# Squares built from the electrons' equations of motion: the out-of-plane π electrons of the molecule CN=NN=C=O with its C1–N2–N3 angle at 120°

The molecule C₂H₃N₃O (SMILES CN=NN=C=O, with its heavy atoms numbered from the left), with its C1–N2–N3 angle set to 120°. Bond lengths in Å: N2–N3, N4–C5 1.20; C5–O 1.16. We keep 6 electrons in 5 atom-centred combinations of RHF/6-31G orbitals, and freeze the other 38. They are 1 = p(N2), 2 = p(N3), 3 = p(N4), 4 = p(C5), 5 = p(O). Only the Coulomb integrals (pp|qq) are kept, and the mean field of the others is included in h. Off-diagonal elements of h that are smaller than 20 millihartree are dropped.

H = Σ h_pq E_pq + ½ Σ (pq|rs) (E_pq E_rs − δ_qr E_ps), where E_pq = a†_p↑ a_q↑ + a†_p↓ a_q↓. It is defined by these rounded integrals, in units of 10 millihartree, with h_pq = h_qp and (pq|rs) = (qp|rs) = (rs|pq). Any others are zero.
h11 = −158, h22 = −191, h33 = −212, h44 = −195, h55 = −202, h12 = −18, h23 = −13, h24 = 2, h34 = −19, h35 = 4, h45 = −20
(11|11) = 74, (11|22) = 38, (11|33) = 22, (11|44) = 15, (11|55) = 11, (22|22) = 74, (22|33) = 34, (22|44) = 21, (22|55) = 15, (33|33) = 74, (33|44) = 37, (33|55) = 22, (44|44) = 67, (44|55) = 38, (55|55) = 83

Proved bounds are rounded outwards, and the gaps between them come from the printed numbers. Means, estimates and other approximate numbers below are rounded one at a time, so a list of them can miss its exact total in the last digit, and one that shows as zero may just be small. The bounds and gains that are used to compare choices come from unrounded coefficients, so a proof with rounded ones can differ from them. Choices that are combined are tuned again together, so their gains do not simply add.

The aim is to bound the lowest energy E of 6 electrons from below, with one pair of squares for each spin orbital. Write a1 = a_1↑, s1↓ = 2 a†_1↓ a_1↓ − 1, z1 = E_11 − 1, T12 = E_12 + E_21 and |A|² = A†A. In these terms,
H = −705 − 35 z1 − 46 z2 − 60 z3 − 50.5 z4 − 74.5 z5 − 18 T12 − 13 T23 + 2 T24 − 19 T34 + 4 T35 − 20 T45 + 37 z1² + 37 z2² + 37 z3² + 33.5 z4² + 41.5 z5² + 38 z1 z2 + 22 z1 z3 + 15 z1 z4 + 11 z1 z5 + 34 z2 z3 + 21 z2 z4 + 15 z2 z5 + 37 z3 z4 + 22 z3 z5 + 38 z4 z5

## A trial state

For an upper bound use a Gutzwiller state ψ. Start from the determinant with these molecular orbitals, given as unnormalized combinations of orbitals 1 to 5:
two electrons in each of (3, −1, −5, 17, 50), (50, 35, 2, −5, 0) and (−5, 6, 50, 23, −3)
Expand it in occupations of the original orbitals, and multiply each term by g_p for every doubly occupied p, with g = (0.45, 0.9, 0.65, 0.9, 0.6).
Summing exactly over its determinants gives, after rounding,
⟨z⟩ ≈ (0.02, 0.02, 0.48, −0.13, 0.61), with the variances (0.29, 0.31, 0.32, 0.42, 0.27)
⟨T12⟩ ≈ 1.75, ⟨T23⟩ ≈ 0.50, ⟨T24⟩ ≈ −0.05, ⟨T34⟩ ≈ 1.41, ⟨T35⟩ ≈ −0.78, ⟨T45⟩ ≈ 1.29
and E ≤ −810.72.

## The squares

The commutator [a_p, H] is a sum of hops h_pq a_q, plus a_p times the potential of the other electrons. Take an operator of that form, with adjustable coefficients:
B_p = (φ_p + Δ_p s_p↓) a_p + Σ f_pq a_q, with φ_p = v_p + Σ Λ_pq z_q, and both sums over q ≠ p.
If B_p were exactly [a_p, H − μN], and removing an electron from p and adding one to it each cost a sharp energy w, measured from the chemical potential μ, then w a_p + B_p and w a_p† − B_p† would both annihilate the ground state. Scaling w and B_p together only changes the weight of their squares, so our w needn't be that energy. So let G_p be (|w a_p + B_p|² + |w a_p† − B_p†|²)/4w, plus the same with the spins exchanged. Its terms with six fermion operators cancel, and expanding gives
G_p = w/2 + ½ Σ f_pq (1 − Λ_pq/2w) T_pq + Δ_p (2 z_p² − 1) + (1 + Δ_p/w) φ_p z_p + (Σ f_pq² + Δ_p² + φ_p²)/2w ≥ 0.
We allow an f_pq only where h_pq isn't zero. Then f_pq + f_qp ≈ 2 h_pq would pay for a whole hop, though it is usually best to pay for only part. Each Δ_p takes 2 Δ_p z_p² out of the repulsion, and the constant is least when w² ≈ Σ f_pq² + Δ_p² + v_p². Whatever hopping is left over can still be bounded by filling levels, and whatever repulsion is left over can be dropped, so long as it stays positive.

## Using only each orbital's own repulsion

Begin with every Λ = 0. For charges that add up to zero, the repulsion is at least about 13.4 Σ z², so equal Δ could be at most about 6.7. Tuning all the coefficients numerically, and keeping the best of five attempts after rounding, gives
w1 = 20.1, B1 = (−1.9 + 11.4 s1↓) a1 − 16.5 a2
w2 = 23.7, B2 = (−4.5 + 5.7 s2↓) a2 − 19.5 a1 − 11.4 a3 + 2.6 a4
w3 = 30, B3 = (−13.2 + 9.1 s3↓) a3 − 14.5 a2 − 20.9 a4 + 8.9 a5
w4 = 12.2, B4 = (1.3 + 3.2 s4↓) a4 + 1.3 a2 − 8.5 a3 − 8 a5
w5 = 25.9, B5 = (−21 + 13.7 s5↓) a5 + 7.7 a3 − 17 a4

Expanded and rounded, without the terms that round to zero, these give
G1 ≈ 8.7 − 3 z1 − 8.3 T12 + 22.8 z1²
G2 ≈ 18.2 − 5.6 z2 − 9.8 T12 − 5.7 T23 + 1.3 T24 + 11.4 z2²
G3 ≈ 22.3 − 17.2 z3 − 7.3 T23 − 10.5 T34 + 4.5 T35 + 18.2 z3²
G4 ≈ 9 + 1.6 z4 + 0.7 T24 − 4.3 T34 − 4 T45 + 6.4 z4²
G5 ≈ 18.1 − 32.1 z5 + 3.9 T35 − 8.5 T45 + 27.4 z5²

What the unrounded G leave is
H − Σ G ≈ −781.4 − 32 z1 − 40.4 z2 − 42.8 z3 − 52.1 z4 − 42.4 z5 − 0.1 T23 + 0.1 T24 − 4.3 T34 − 4.3 T35 − 7.5 T45 + 14.2 z1² + 25.6 z2² + 18.8 z3² + 27.1 z4² + 14.1 z5² + 38 z1 z2 + 22 z1 z3 + 15 z1 z4 + 11 z1 z5 + 34 z2 z3 + 21 z2 z4 + 15 z2 z5 + 37 z3 z4 + 22 z3 z5 + 38 z4 z5
Exact elimination shows that its quadratic part W(z), before rounding, is nonnegative for charges that add up to zero, so we can drop the square W(z − m), with the tuned centre m = (−0.11, 0.39, 0.17, 0.04, 0.51), which has the same sum as z. With the unrounded coefficients, that leaves a constant of at least −725.98 and a matrix of terms in the E_pq whose eigenvalues, rounded down, are −27.9, −10.49, −10.43, −10.38 and −10.29. Filling the lowest gives E ≥ −725.98 − 2·27.9 − 2·10.49 − 2·10.43 = −823.62.

The lower bound is at most 12.90 below the upper bound. Evaluating each nonnegative part in ψ shows where that slack lies.

| part | slack |
| --- | --- |
| G1 | 0.89 |
| G2 | 1.62 |
| G3 | 2.17 |
| G4 | 0.45 |
| G5 | 2.11 |
| the dropped square W(z − m) | 5.24 |
| the one-electron part, above its minimum | 0.41 |
| rounding of the total and of the rows above | 0.01 |

## Adding the other orbitals' charges

The Δ are limited by the patterns of charges on which W nearly vanishes, and it is smallest on about (−0.1, 0.6, −0.9, 1.0, −0.6). These squares make each charge fluctuate, but say nothing about how different charges are correlated, so the bound acts as if they fluctuated together in the cheapest way. A term Λ_pq lets G_p limit the covariance of z_p and z_q, so it should help most where the covariance that the bound assumes is furthest from that in ψ. The table has every pair. The last column is the gain from allowing that pair's two Λ (computed, allowing several squares for each orbital, and not proved).

| pair | covariance that the bound assumes | in ψ | gain |
| --- | --- | --- | --- |
| 1–2 | −0.25 | −0.27 | 0.58 |
| 1–3 | 0.13 | −0.01 | 0.32 |
| 1–4 | −0.06 | −0.01 | 0.05 |
| 1–5 | −0.04 | −0.01 | 0.06 |
| 2–3 | −0.29 | −0.03 | 1.30 |
| 2–4 | 0.24 | −0.01 | 0.55 |
| 2–5 | −0.07 | −0.01 | 0.09 |
| 3–4 | −0.32 | −0.22 | 1.13 |
| 3–5 | 0.17 | −0.07 | 0.95 |
| 4–5 | −0.23 | −0.19 | 0.76 |

A pair can help with others though not alone, so we start from all those in the table, and leave out each in turn, smallest gain first, if 90% of their combined gain remains. With several squares still allowed, all the pairs in the table would together gain about 3.89, and 1–2, 2–3 and 3–5 alone give 3.56 of that. Tuning again as before, with just one G for each orbital, gives
w1 = 23.3, B1 = (−3.1 + 14.9 s1↓ + 7.7 z2) a1 − 16 a2
w2 = 36.8, B2 = (−8.5 + 14.1 s2↓ + 9.9 z1 + 2.1 z3) a2 − 26.1 a1 − 16.7 a3 + 2.7 a4
w3 = 24.9, B3 = (−8.5 + 9 s3↓ + 4.7 z2 − 7.9 z5) a3 − 10.5 a2 − 17 a4 + 8.3 a5
w4 = 19.6, B4 = (2.2 + 6.2 s4↓) a4 + 1.4 a2 − 13.4 a3 − 12.8 a5
w5 = 21.4, B5 = (−17.6 + 11.4 s5↓ − 0.1 z3) a5 + 6.2 a3 − 13.9 a4

Expanded and rounded, without the terms that round to zero, these give
G1 ≈ 7.2 − 5.1 z1 − z2 − 6.7 T12 + 29.8 z1² + 1.3 z2² + 12.6 z1 z2
G2 ≈ 21.1 − 2.3 z1 − 11.8 z2 − 0.5 z3 − 11.3 T12 − 8.1 T23 + 1.4 T24 + 1.3 z1² + 28.2 z2² + 0.1 z3² + 13.7 z1 z2 + 0.6 z1 z3 + 2.9 z2 z3
G3 ≈ 15.9 − 1.6 z2 − 11.6 z3 + 2.7 z5 − 4.8 T23 − 8.5 T34 + 4.8 T35 + 0.4 z2² + 18 z3² + 1.3 z5² + 6.4 z2 z3 − 1.5 z2 z5 − 10.8 z3 z5
G4 ≈ 13.5 + 2.9 z4 + 0.7 T24 − 6.7 T34 − 6.4 T45 + 12.4 z4²
G5 ≈ 15 + 0.1 z3 − 27 z5 + 3.1 T35 − 7 T45 + 22.8 z5² − 0.2 z3 z5

What the unrounded G leave is
H − Σ G ≈ −777.8 − 27.6 z1 − 31.6 z2 − 48 z3 − 53.4 z4 − 50.2 z5 − 0.1 T23 − 0.1 T24 − 3.8 T34 − 3.9 T35 − 6.7 T45 + 5.9 z1² + 7.1 z2² + 18.9 z3² + 21.1 z4² + 17.4 z5² + 11.7 z1 z2 + 21.4 z1 z3 + 15 z1 z4 + 11 z1 z5 + 24.7 z2 z3 + 21 z2 z4 + 16.5 z2 z5 + 37 z3 z4 + 32.9 z3 z5 + 38 z4 z5
Exact elimination shows that its quadratic part W(z), before rounding, is nonnegative for charges that add up to zero, so we can drop the square W(z − m), with the tuned centre m = (0.2, 0.04, 0.2, 0.15, 0.41), which has the same sum as z. With the unrounded coefficients, that leaves a constant of at least −706.45 and a matrix of terms in the E_pq whose eigenvalues, rounded down, are −29.41, −14, −13.85, −13.79 and −13.75. Filling the lowest gives E ≥ −706.45 − 2·29.41 − 2·14 − 2·13.85 = −820.97.

The lower bound is at most 10.25 below the upper bound. Evaluating each nonnegative part in ψ shows where that slack lies.

| part | slack |
| --- | --- |
| G1 | 1.10 |
| G2 | 2.21 |
| G3 | 2.13 |
| G4 | 0.85 |
| G5 | 1.75 |
| the dropped square W(z − m) | 1.79 |
| the one-electron part, above its minimum | 0.40 |
| rounding of the total and of the rows above | 0.02 |

## Result

So −820.97 ≤ E ≤ −810.72 is proved for this Hamiltonian. The window is 10.25 wide (about 103 millihartree). Diagonalizing in floating point gives E ≈ −811.01, which isn't part of the proof.

# The same method for the π electrons of the penta-2,4-dieniminium ion with its C3–H10 bond stretched to 1.40 Å

The penta-2,4-dieniminium ion (C₅H₈N⁺, SMILES C=C/C=C/C=[NH2+], with its heavy atoms numbered from the left), with its C3–H10 bond stretched from 1.08 to 1.40 Å. Bond lengths in Å: C1–C2 1.34; C3–C4 1.37; C5–N 1.30. We keep 6 electrons in 6 atom-centred combinations of RHF/6-31G orbitals, and freeze the other 38. They are 1 = p(C1), 2 = p(C2), 3 = p(C3), 4 = p(C4), 5 = p(C5), 6 = p(N). Only the Coulomb integrals (pp|qq) are kept, and the mean field of the others is included in h. Off-diagonal elements of h that are smaller than 20 millihartree are dropped.

H = Σ h_pq E_pq + ½ Σ (pq|rs) (E_pq E_rs − δ_qr E_ps), where E_pq = a†_p↑ a_q↑ + a†_p↓ a_q↓. It is defined by these rounded integrals, in units of 10 millihartree, with h_pq = h_qp and (pq|rs) = (qp|rs) = (rs|pq). Any others are zero.
h11 = −130, h22 = −156, h33 = −167, h44 = −176, h55 = −175, h66 = −187, h12 = −15, h23 = −13, h34 = −14, h45 = −14, h46 = 2, h56 = −15
(11|11) = 61, (11|22) = 33, (11|33) = 20, (11|44) = 14, (11|55) = 11, (11|66) = 9, (22|22) = 63, (22|33) = 32, (22|44) = 20, (22|55) = 14, (22|66) = 11, (33|33) = 64, (33|44) = 33, (33|55) = 21, (33|66) = 14, (44|44) = 62, (44|55) = 32, (44|66) = 21, (55|55) = 64, (55|66) = 34, (66|66) = 70

The aim is to bound the lowest energy E of 6 electrons from below, with one pair of squares for each spin orbital. Write a1 = a_1↑, s1↓ = 2 a†_1↓ a_1↓ − 1, z1 = E_11 − 1, T12 = E_12 + E_21 and |A|² = A†A. In these terms,
H = −672 − 12.5 z1 − 14.5 z2 − 15 z3 − 25 z4 − 31 z5 − 63 z6 − 15 T12 − 13 T23 − 14 T34 − 14 T45 + 2 T46 − 15 T56 + 30.5 z1² + 31.5 z2² + 32 z3² + 31 z4² + 32 z5² + 35 z6² + 33 z1 z2 + 20 z1 z3 + 14 z1 z4 + 11 z1 z5 + 9 z1 z6 + 32 z2 z3 + 20 z2 z4 + 14 z2 z5 + 11 z2 z6 + 33 z3 z4 + 21 z3 z5 + 14 z3 z6 + 32 z4 z5 + 21 z4 z6 + 34 z5 z6

## A trial state

For an upper bound use a Gutzwiller state ψ. Start from the determinant with these molecular orbitals, given as unnormalized combinations of orbitals 1 to 6:
two electrons in each of (3, 1, −5, −4, 18, 50), (−10, 0, 34, 50, 24, −1) and (50, 44, 19, −1, −4, 0)
Expand it in occupations of the original orbitals, and multiply each term by g_p for every doubly occupied p, with g = (0.45, 0.9, 0.65, 0.7, 0.8, 0.55).
Summing exactly over its determinants gives, after rounding,
⟨z⟩ ≈ (−0.14, 0.04, −0.25, 0.11, −0.26, 0.50), with the variances (0.30, 0.34, 0.35, 0.37, 0.37, 0.29)
⟨T12⟩ ≈ 1.68, ⟨T23⟩ ≈ 0.71, ⟨T34⟩ ≈ 1.52, ⟨T45⟩ ≈ 0.93, ⟨T46⟩ ≈ −0.43, ⟨T56⟩ ≈ 1.50
and E ≤ −743.30.

## Using only each orbital's own repulsion

Begin with every Λ = 0. For charges that add up to zero, the repulsion is at least about 11.8 Σ z², so equal Δ could be at most about 5.9. Tuning all the coefficients numerically, and keeping the best of five attempts after rounding, gives
w1 = 8.5, B1 = (2.8 + 5.2 s1↓) a1 − 6.6 a2
w2 = 29.5, B2 = (2 + 7.1 s2↓) a2 − 22.9 a1 − 17.2 a3
w3 = 9.3, B3 = (1.9 + 3.7 s3↓) a3 − 5.4 a2 − 6.4 a4
w4 = 22.3, B4 = (−0.3 + 7.3 s4↓) a4 − 15.4 a3 − 13.9 a5 + 3.3 a6
w5 = 10.3, B5 = (2.3 + 4.1 s5↓) a5 − 6.4 a4 − 6.8 a6
w6 = 20.2, B6 = (−17.8 + 11.7 s6↓) a6 + 3 a4 − 13.3 a5

Expanded and rounded, without the terms that round to zero, these give
G1 ≈ 3.7 + 4.5 z1 − 3.3 T12 + 10.4 z1²
G2 ≈ 22.5 + 2.5 z2 − 11.5 T12 − 8.6 T23 + 14.2 z2²
G3 ≈ 5.7 + 2.7 z3 − 2.7 T23 − 3.2 T34 + 7.4 z3²
G4 ≈ 14.9 − 0.4 z4 − 7.7 T34 − 7 T45 + 1.7 T46 + 14.6 z4²
G5 ≈ 6.4 + 3.2 z5 − 3.2 T45 − 3.4 T56 + 8.2 z5²
G6 ≈ 14.2 − 28.1 z6 + 1.5 T46 − 6.7 T56 + 23.4 z6²

What the unrounded G leave is
H − Σ G ≈ −739.3 − 17 z1 − 17 z2 − 17.7 z3 − 24.6 z4 − 34.2 z5 − 34.9 z6 − 0.3 T12 − 1.7 T23 − 3.1 T34 − 3.9 T45 − 1.2 T46 − 5 T56 + 20.1 z1² + 17.3 z2² + 24.6 z3² + 16.4 z4² + 23.8 z5² + 11.6 z6² + 33 z1 z2 + 20 z1 z3 + 14 z1 z4 + 11 z1 z5 + 9 z1 z6 + 32 z2 z3 + 20 z2 z4 + 14 z2 z5 + 11 z2 z6 + 33 z3 z4 + 21 z3 z5 + 14 z3 z6 + 32 z4 z5 + 21 z4 z6 + 34 z5 z6
Exact elimination shows that its quadratic part W(z), before rounding, is nonnegative for charges that add up to zero, so we can drop the square W(z − m), with the tuned centre m = (−0.2, −0.05, −0.15, 0.01, −0.14, 0.53), which has the same sum as z. With the unrounded coefficients, that leaves a constant of at least −576.81 and a matrix of terms in the E_pq whose eigenvalues, rounded down, are −36.47, −29.42, −26.69, −26.25, −24.54 and −21.43. Filling the lowest gives E ≥ −576.81 − 2·36.47 − 2·29.42 − 2·26.69 = −761.97.

The lower bound is at most 18.67 below the upper bound.

| part | slack |
| --- | --- |
| G1 | 0.76 |
| G2 | 1.99 |
| G3 | 1.24 |
| G4 | 1.63 |
| G5 | 1.06 |
| G6 | 2.30 |
| the dropped square W(z − m) | 8.28 |
| the one-electron part, above its minimum | 1.41 |

## Adding the other orbitals' charges

The Δ are limited by the patterns of charges on which W nearly vanishes, and it is smallest on about (0.1, −0.5, 0.1, 0.1, −0.9, 1.0). The table has the ten pairs with the largest (pp|qq) + |h_pq|, and we try no others. The last column is the gain from allowing that pair's two Λ (computed, allowing several squares for each orbital, and not proved).

| pair | covariance that the bound assumes | in ψ | gain |
| --- | --- | --- | --- |
| 1–2 | −0.26 | −0.25 | 0.89 |
| 1–3 | 0.23 | −0.01 | 1.33 |
| 1–4 | −0.25 | −0.02 | 0.77 |
| 2–3 | −0.33 | −0.06 | 1.05 |
| 2–4 | 0.34 | −0.02 | 0.88 |
| 3–4 | −0.31 | −0.21 | 1.12 |
| 3–5 | 0.26 | −0.04 | 0.60 |
| 4–5 | −0.29 | −0.09 | 0.61 |
| 4–6 | 0.17 | −0.03 | 0.71 |
| 5–6 | −0.20 | −0.23 | 0.73 |

A pair can help with others though not alone, so we start from all those in the table, and leave out each in turn, smallest gain first, if 90% of their combined gain remains. With several squares still allowed, all the pairs in the table would together gain about 4.25, and 1–2, 1–4, 2–3, 2–4, 3–4, 4–6 and 5–6 alone give 3.87 of that. Tuning again as before, with just one G for each orbital, gives
w1 = 13, B1 = (4.8 + 8.9 s1↓ + 4.8 z2 − 0.4 z4) a1 − 8.1 a2
w2 = 30.5, B2 = (3.3 + 9.1 s2↓ + 0.4 z1 + 5.1 z3 + 2 z4) a2 − 23.4 a1 − 15.7 a3
w3 = 22.2, B3 = (4.8 + 10 s3↓ + 3.1 z2 + 2.4 z4) a3 − 11.6 a2 − 14.6 a4
w4 = 20.2, B4 = (2.1 + 6.7 s4↓ − 3.4 z1 − 3.1 z2 + 2.2 z3 − 4.9 z6) a4 − 13.3 a3 − 12.5 a5 + 3.5 a6
w5 = 19.2, B5 = (3.2 + 8 s5↓ + 2.1 z6) a5 − 11.9 a4 − 12 a6
w6 = 23.1, B6 = (−20.1 + 14.7 s6↓ + 3.6 z4 + 7.8 z5) a6 + 3.3 a4 − 12.7 a5

Expanded and rounded, without the terms that round to zero, these give
G1 ≈ 4.1 + 8.1 z1 + 1.8 z2 − 0.1 z4 − 3.3 T12 + 17.8 z1² + 0.9 z2² + 8.1 z1 z2 − 0.7 z1 z4 − 0.1 z2 z4
G2 ≈ 20.7 + 4.3 z2 + 0.6 z3 + 0.2 z4 − 11.6 T12 − 7.2 T23 + 18.2 z2² + 0.4 z3² + 0.1 z4² + 0.5 z1 z2 + 0.1 z1 z3 + 6.6 z2 z3 + 2.6 z2 z4 + 0.3 z3 z4
G3 ≈ 11.7 + 0.7 z2 + 7 z3 + 0.5 z4 − 5.4 T23 − 6.9 T34 + 0.2 z2² + 20 z3² + 0.1 z4² + 4.5 z2 z3 + 0.3 z2 z4 + 3.5 z3 z4
G4 ≈ 13.2 − 0.4 z1 − 0.3 z2 + 0.2 z3 + 2.8 z4 − 0.5 z6 − 6.3 T34 − 6.3 T45 + 2 T46 + 0.3 z1² + 0.2 z2² + 0.1 z3² + 13.4 z4² + 0.6 z6² + 0.5 z1 z2 − 0.4 z1 z3 − 4.5 z1 z4 + 0.8 z1 z6 − 0.3 z2 z3 − 4.1 z2 z4 + 0.8 z2 z6 + 2.9 z3 z4 − 0.5 z3 z6 − 6.5 z4 z6
G5 ≈ 11 + 4.5 z5 + 0.4 z6 − 6 T45 − 5.7 T56 + 16 z5² + 0.1 z6² + 3 z5 z6
G6 ≈ 14 − 3.1 z4 − 6.8 z5 − 32.9 z6 + 1.5 T46 − 5.3 T56 + 0.3 z4² + 1.3 z5² + 29.4 z6² + 1.2 z4 z5 + 5.9 z4 z6 + 12.8 z5 z6

What the unrounded G leave is
H − Σ G ≈ −746.6 − 20.3 z1 − 20.9 z2 − 22.7 z3 − 25.3 z4 − 28.7 z5 − 29.9 z6 − 0.1 T12 − 0.4 T23 − 0.8 T34 − 1.8 T45 − 1.5 T46 − 4.1 T56 + 12.4 z1² + 12 z2² + 11.5 z3² + 17.1 z4² + 14.7 z5² + 4.9 z6² + 23.9 z1 z2 + 20.3 z1 z3 + 19.2 z1 z4 + 11 z1 z5 + 8.2 z1 z6 + 21.2 z2 z3 + 21.3 z2 z4 + 14 z2 z5 + 10.2 z2 z6 + 26.3 z3 z4 + 21 z3 z5 + 14.5 z3 z6 + 30.8 z4 z5 + 21.6 z4 z6 + 18.3 z5 z6
Exact elimination shows that its quadratic part W(z), before rounding, is nonnegative for charges that add up to zero, so we can drop the square W(z − m), with the tuned centre m = (−0.2, −0.07, −0.1, −0.02, −0.15, 0.54), which has the same sum as z. With the unrounded coefficients, that leaves a constant of at least −580.11 and a matrix of terms in the E_pq whose eigenvalues, rounded down, are −35.27, −27.32, −26.63, −26.52, −26.11 and −25.28. Filling the lowest gives E ≥ −580.11 − 2·35.27 − 2·27.32 − 2·26.63 = −758.55.

The lower bound is at most 15.25 below the upper bound.

| part | slack |
| --- | --- |
| G1 | 1.28 |
| G2 | 1.76 |
| G3 | 2.91 |
| G4 | 1.91 |
| G5 | 1.97 |
| G6 | 2.54 |
| the dropped square W(z − m) | 2.20 |
| the one-electron part, above its minimum | 0.67 |
| rounding of the total and of the rows above | 0.01 |

## Result

So −758.55 ≤ E ≤ −743.30 is proved for this Hamiltonian. The window is 15.25 wide (about 153 millihartree). Diagonalizing in floating point gives E ≈ −744.00, which isn't part of the proof.

# The same method for 8 electrons in 7 orbitals of cytosine with its H9–N1–C2–N8 dihedral at 180°

Cytosine (C₄H₅N₃O, SMILES Nc1cc[nH]c(=O)n1, with its heavy atoms numbered from the left), turned about its N1–C2 bond so that the dihedral H9–N1–C2–N8 is 180° (from 0°). Bond lengths in Å: C3–C4 1.35; C6–O 1.21; C2–N8 1.31. We keep 8 electrons in 7 atom-centred combinations of RHF/6-31G orbitals, and freeze the other 50. They are 1 = p(C2), 2 = p(C3), 3 = p(C4), 4 = p(N5), 5 = p(C6), 6 = p(O), 7 = p(N8). Only the Coulomb integrals (pp|qq) are kept, and the mean field of the others is included in h. Off-diagonal elements of h that are smaller than 20 millihartree are dropped.

H = Σ h_pq E_pq + ½ Σ (pq|rs) (E_pq E_rs − δ_qr E_ps), where E_pq = a†_p↑ a_q↑ + a†_p↓ a_q↓. It is defined by these rounded integrals, in units of 5 millihartree, with h_pq = h_qp and (pq|rs) = (qp|rs) = (rs|pq). Any others are zero.
h11 = −376, h22 = −391, h33 = −415, h44 = −501, h55 = −482, h66 = −446, h77 = −451, h12 = −27, h17 = −33, h23 = −30, h24 = 4, h34 = −28, h45 = −25, h56 = −35, h57 = −30, h67 = 5
(11|11) = 123, (11|22) = 62, (11|33) = 41, (11|44) = 37, (11|55) = 43, (11|66) = 30, (11|77) = 68, (22|22) = 123, (22|33) = 66, (22|44) = 42, (22|55) = 36, (22|66) = 26, (22|77) = 41, (33|33) = 126, (33|44) = 67, (33|55) = 41, (33|66) = 29, (33|77) = 36, (44|44) = 142, (44|55) = 65, (44|66) = 45, (44|77) = 42, (55|55) = 132, (55|66) = 74, (55|77) = 68, (66|66) = 161, (66|77) = 44, (77|77) = 144

The aim is to bound the lowest energy E of 8 electrons from below, with one pair of squares for each spin orbital. Write a1 = a_1↑, s1↓ = 2 a†_1↓ a_1↓ − 1, z1 = E_11 − 1, T12 = E_12 + E_21 and |A|² = A†A. In these terms,
H = −2059 − 33.5 z1 − 56.5 z2 − 72 z3 − 132 z4 − 89 z5 − 117.5 z6 − 80 z7 − 27 T12 − 33 T17 − 30 T23 + 4 T24 − 28 T34 − 25 T45 − 35 T56 − 30 T57 + 5 T67 + 61.5 z1² + 61.5 z2² + 63 z3² + 71 z4² + 66 z5² + 80.5 z6² + 72 z7² + 62 z1 z2 + 41 z1 z3 + 37 z1 z4 + 43 z1 z5 + 30 z1 z6 + 68 z1 z7 + 66 z2 z3 + 42 z2 z4 + 36 z2 z5 + 26 z2 z6 + 41 z2 z7 + 67 z3 z4 + 41 z3 z5 + 29 z3 z6 + 36 z3 z7 + 65 z4 z5 + 45 z4 z6 + 42 z4 z7 + 74 z5 z6 + 68 z5 z7 + 44 z6 z7

## A trial state

For an upper bound use a Gutzwiller state ψ. Start from the determinant with these molecular orbitals, given as unnormalized combinations of orbitals 1 to 7:
two electrons in each of (−5, −6, 15, 50, 11, −3, 0), (−3, 2, 0, −1, 19, 50, −3), (26, 0, −9, 1, 17, −2, 50) and (17, 50, 36, −2, −6, 1, −1)
Expand it in occupations of the original orbitals, and multiply each term by g_p for every doubly occupied p, with g = (0.75, 0.7, 0.7, 0.7, 0.85, 0.5, 0.65).
Summing exactly over its determinants gives, after rounding,
⟨z⟩ ≈ (−0.30, 0.18, −0.09, 0.65, −0.16, 0.46, 0.26), with the variances (0.36, 0.37, 0.37, 0.26, 0.39, 0.30, 0.35)
⟨T12⟩ ≈ 0.85, ⟨T17⟩ ≈ 1.52, ⟨T23⟩ ≈ 1.53, ⟨T24⟩ ≈ −0.55, ⟨T34⟩ ≈ 0.99, ⟨T45⟩ ≈ 0.75, ⟨T56⟩ ≈ 1.49, ⟨T57⟩ ≈ 0.80, ⟨T67⟩ ≈ −0.44
and E ≤ −2301.54.

## Using only each orbital's own repulsion

Begin with every Λ = 0. For charges that add up to zero, the repulsion is at least about 22.29 Σ z², so equal Δ could be at most about 11.1. Tuning all the coefficients numerically, and keeping the best of five attempts after rounding, gives
w1 = 19.1, B1 = (5.5 + 6.3 s1↓) a1 − 10.9 a2 − 13.8 a7
w2 = 42.8, B2 = (−5 + 14 s2↓) a2 − 24.5 a1 − 30.8 a3 + 8.5 a4
w3 = 17.3, B3 = (0.7 + 7.1 s3↓) a3 − 12.5 a2 − 9.7 a4
w4 = 34.3, B4 = (−27 + 17 s4↓) a4 + 6.8 a2 − 19.2 a3 − 15.1 a5
w5 = 28.9, B5 = (1 + 6.9 s5↓) a5 − 12.7 a4 − 20 a6 − 15 a7
w6 = 46.8, B6 = (−34.5 + 28 s6↓) a6 − 32.3 a5 + 7.5 a7
w7 = 46, B7 = (−12.6 + 17.8 s7↓) a7 − 33.1 a1 − 23.9 a5 + 7.4 a6

Expanded and rounded, without the terms that round to zero, these give
G1 ≈ 13.2 + 7.3 z1 − 5.5 T12 − 6.9 T17 + 12.6 z1²
G2 ≈ 28.9 − 6.6 z2 − 12.3 T12 − 15.4 T23 + 4.3 T24 + 28 z2²
G3 ≈ 10.3 + z3 − 6.3 T23 − 4.9 T34 + 14.2 z3²
G4 ≈ 24.4 − 40.4 z4 + 3.4 T24 − 9.6 T34 − 7.6 T45 + 34 z4²
G5 ≈ 22 + 1.2 z5 − 6.4 T45 − 10 T56 − 7.5 T57 + 13.8 z5²
G6 ≈ 28.2 − 55.1 z6 − 16.2 T56 + 3.8 T67 + 56 z6²
G7 ≈ 29.1 − 17.5 z7 − 16.6 T17 − 12 T57 + 3.7 T67 + 35.6 z7²

What the unrounded G leave is
H − Σ G ≈ −2215 − 40.8 z1 − 49.9 z2 − 73 z3 − 91.6 z4 − 90.2 z5 − 62.4 z6 − 62.5 z7 − 9.3 T12 − 9.6 T17 − 8.4 T23 − 3.7 T24 − 13.6 T34 − 11.1 T45 − 8.9 T56 − 10.6 T57 − 2.5 T67 + 48.9 z1² + 33.5 z2² + 48.8 z3² + 37 z4² + 52.2 z5² + 24.5 z6² + 36.4 z7² + 62 z1 z2 + 41 z1 z3 + 37 z1 z4 + 43 z1 z5 + 30 z1 z6 + 68 z1 z7 + 66 z2 z3 + 42 z2 z4 + 36 z2 z5 + 26 z2 z6 + 41 z2 z7 + 67 z3 z4 + 41 z3 z5 + 29 z3 z6 + 36 z3 z7 + 65 z4 z5 + 45 z4 z6 + 42 z4 z7 + 74 z5 z6 + 68 z5 z7 + 44 z6 z7
Exact elimination shows that its quadratic part W(z), before rounding, is nonnegative for charges that add up to zero, so we can drop the square W(z − m), with the tuned centre m = (−0.21, 0.08, −0.02, 0.52, −0.02, 0.46, 0.19), which has the same sum as z. With the unrounded coefficients, that leaves a constant of at least −2104.6 and a matrix of terms in the E_pq whose eigenvalues, rounded down, are −47.99, −33.03, −26.89, −14.81, −12.15, −4.54 and 1.15. Filling the lowest gives E ≥ −2104.6 − 2·47.99 − 2·33.03 − 2·26.89 − 2·14.81 = −2350.04.

The lower bound is at most 48.50 below the upper bound.

| part | slack |
| --- | --- |
| G1 | 1.50 |
| G2 | 2.59 |
| G3 | 1.18 |
| G4 | 4.24 |
| G5 | 1.90 |
| G6 | 5.70 |
| G7 | 3.16 |
| the dropped square W(z − m) | 23.18 |
| the one-electron part, above its minimum | 5.04 |
| rounding of the total and of the rows above | 0.01 |

## Adding the other orbitals' charges

The Δ are limited by the patterns of charges on which W nearly vanishes, and it is smallest on about (−0.8, 1.0, −0.9, 0.7, −0.3, −0.4, 0.7). The table has the ten pairs with the largest (pp|qq) + |h_pq|, and we try no others. The last column is the gain from allowing that pair's two Λ (computed, allowing several squares for each orbital, and not proved).

| pair | covariance that the bound assumes | in ψ | gain |
| --- | --- | --- | --- |
| 1–2 | −0.32 | −0.07 | 2.65 |
| 1–7 | −0.30 | −0.22 | 2.42 |
| 2–3 | −0.31 | −0.22 | 2.20 |
| 2–4 | 0.25 | −0.04 | 2.58 |
| 3–4 | −0.23 | −0.10 | 2.29 |
| 4–5 | −0.21 | −0.07 | 0.83 |
| 4–6 | 0.03 | −0.03 | 0.06 |
| 5–6 | −0.18 | −0.22 | 0.45 |
| 5–7 | −0.30 | −0.07 | 1.80 |
| 6–7 | 0.08 | −0.02 | 0.42 |

A pair can help with others though not alone, so we start from all those in the table, and leave out each in turn, smallest gain first, if 90% of their combined gain remains. With several squares still allowed, all the pairs in the table would together gain about 12.14, and 1–2, 1–7, 2–3, 2–4, 3–4, 4–5 and 5–7 alone give 10.96 of that. Tuning again as before, with just one G for each orbital, gives
w1 = 46.6, B1 = (13.8 + 17.5 s1↓ + 2.8 z2 + 3.9 z7) a1 − 26 a2 − 31.5 a7
w2 = 43.6, B2 = (−5.9 + 18.2 s2↓ + 7.1 z1 + 13.1 z3 + 5 z4) a2 − 23 a1 − 26.6 a3 + 7.6 a4
w3 = 45.7, B3 = (−4.1 + 21.7 s3↓ + 6 z2 + 10 z4) a3 − 30.7 a2 − 22.2 a4
w4 = 44.2, B4 = (−37.8 + 25 s4↓ + 0.2 z2 + 13.1 z3 + 8.4 z5) a4 + 8.1 a2 − 20.6 a3 − 17 a5
w5 = 46.1, B5 = (3.5 + 11.4 s5↓ − 2.7 z4 − 0.9 z7) a5 − 20.1 a4 − 31.7 a6 − 24.7 a7
w6 = 38.3, B6 = (−27.8 + 23.6 s6↓) a6 − 26.4 a5 + 5.6 a7
w7 = 51.8, B7 = (−12.3 + 24.3 s7↓ + 13.2 z1 + 9.8 z5) a7 − 31.9 a1 − 24.9 a5 + 7.5 a6

Expanded and rounded, without the terms that round to zero, these give
G1 ≈ 29 + 19 z1 + 0.8 z2 + 1.2 z7 − 12.6 T12 − 15.1 T17 + 35 z1² + 0.1 z2² + 0.2 z7² + 3.9 z1 z2 + 5.4 z1 z7 + 0.2 z2 z7
G2 ≈ 22.6 − z1 − 8.4 z2 − 1.8 z3 − 0.7 z4 − 10.6 T12 − 11.3 T23 + 3.6 T24 + 0.6 z1² + 36.4 z2² + 2 z3² + 0.3 z4² + 10.1 z1 z2 + 2.1 z1 z3 + 0.8 z1 z4 + 18.6 z2 z3 + 7.1 z2 z4 + 1.5 z3 z4
G3 ≈ 22.2 − 0.5 z2 − 6 z3 − 0.9 z4 − 14.3 T23 − 9.9 T34 + 0.4 z2² + 43.4 z3² + 1.1 z4² + 8.8 z2 z3 + 1.3 z2 z4 + 14.7 z3 z4
G4 ≈ 29.1 − 0.2 z2 − 11.2 z3 − 59.2 z4 − 7.2 z5 + 4 T24 − 8.8 T34 − 7.7 T45 + 1.9 z3² + 50 z4² + 0.8 z5² + 0.1 z2 z3 + 0.3 z2 z4 + 20.5 z3 z4 + 2.5 z3 z5 + 13.2 z4 z5
G5 ≈ 35.1 − 0.2 z4 + 4.4 z5 − 0.1 z7 − 10.3 T45 − 15.9 T56 − 12.5 T57 + 0.1 z4² + 22.8 z5² − 3.4 z4 z5 + 0.1 z4 z7 − 1.1 z5 z7
G6 ≈ 22.4 − 44.9 z6 − 13.2 T56 + 2.8 T67 + 47.2 z6²
G7 ≈ 25.1 − 3.1 z1 − 2.3 z5 − 18.1 z7 − 13.9 T17 − 11.3 T57 + 3.8 T67 + 1.7 z1² + 0.9 z5² + 48.6 z7² + 2.5 z1 z5 + 19.4 z1 z7 + 14.4 z5 z7

What the unrounded G leave is
H − Σ G ≈ −2244.6 − 48.4 z1 − 48.3 z2 − 53 z3 − 71 z4 − 83.9 z5 − 72.6 z6 − 63 z7 − 3.8 T12 − 4 T17 − 4.4 T23 − 3.6 T24 − 9.3 T34 − 7 T45 − 6 T56 − 6.3 T57 − 1.6 T67 + 24.2 z1² + 24.6 z2² + 15.7 z3² + 19.5 z4² + 41.5 z5² + 33.3 z6² + 23.2 z7² + 48.1 z1 z2 + 38.9 z1 z3 + 36.2 z1 z4 + 40.5 z1 z5 + 30 z1 z6 + 43.2 z1 z7 + 38.5 z2 z3 + 33.3 z2 z4 + 36 z2 z5 + 26 z2 z6 + 40.8 z2 z7 + 30.2 z3 z4 + 38.5 z3 z5 + 29 z3 z6 + 36 z3 z7 + 55.2 z4 z5 + 45 z4 z6 + 41.9 z4 z7 + 74 z5 z6 + 54.7 z5 z7 + 44 z6 z7
Exact elimination shows that its quadratic part W(z), before rounding, is nonnegative for charges that add up to zero, so we can drop the square W(z − m), with the tuned centre m = (−0.24, 0.13, −0.09, 0.51, −0.02, 0.45, 0.26), which has the same sum as z. With the unrounded coefficients, that leaves a constant of at least −2131.9 and a matrix of terms in the E_pq whose eigenvalues, rounded down, are −38.77, −27.4, −21.31, −16.08, −15.77, −10.97 and −7.74. Filling the lowest gives E ≥ −2131.9 − 2·38.77 − 2·27.4 − 2·21.31 − 2·16.08 = −2339.02.

The lower bound is at most 37.48 below the upper bound.

| part | slack |
| --- | --- |
| G1 | 3.81 |
| G2 | 3.14 |
| G3 | 3.33 |
| G4 | 5.78 |
| G5 | 3.19 |
| G6 | 4.90 |
| G7 | 4.15 |
| the dropped square W(z − m) | 6.22 |
| the one-electron part, above its minimum | 2.95 |
| rounding of the total and of the rows above | 0.01 |

## Result

So −2339.02 ≤ E ≤ −2301.54 is proved for this Hamiltonian. The window is 37.48 wide (about 187 millihartree). Diagonalizing in floating point gives E ≈ −2303.79, which isn't part of the proof.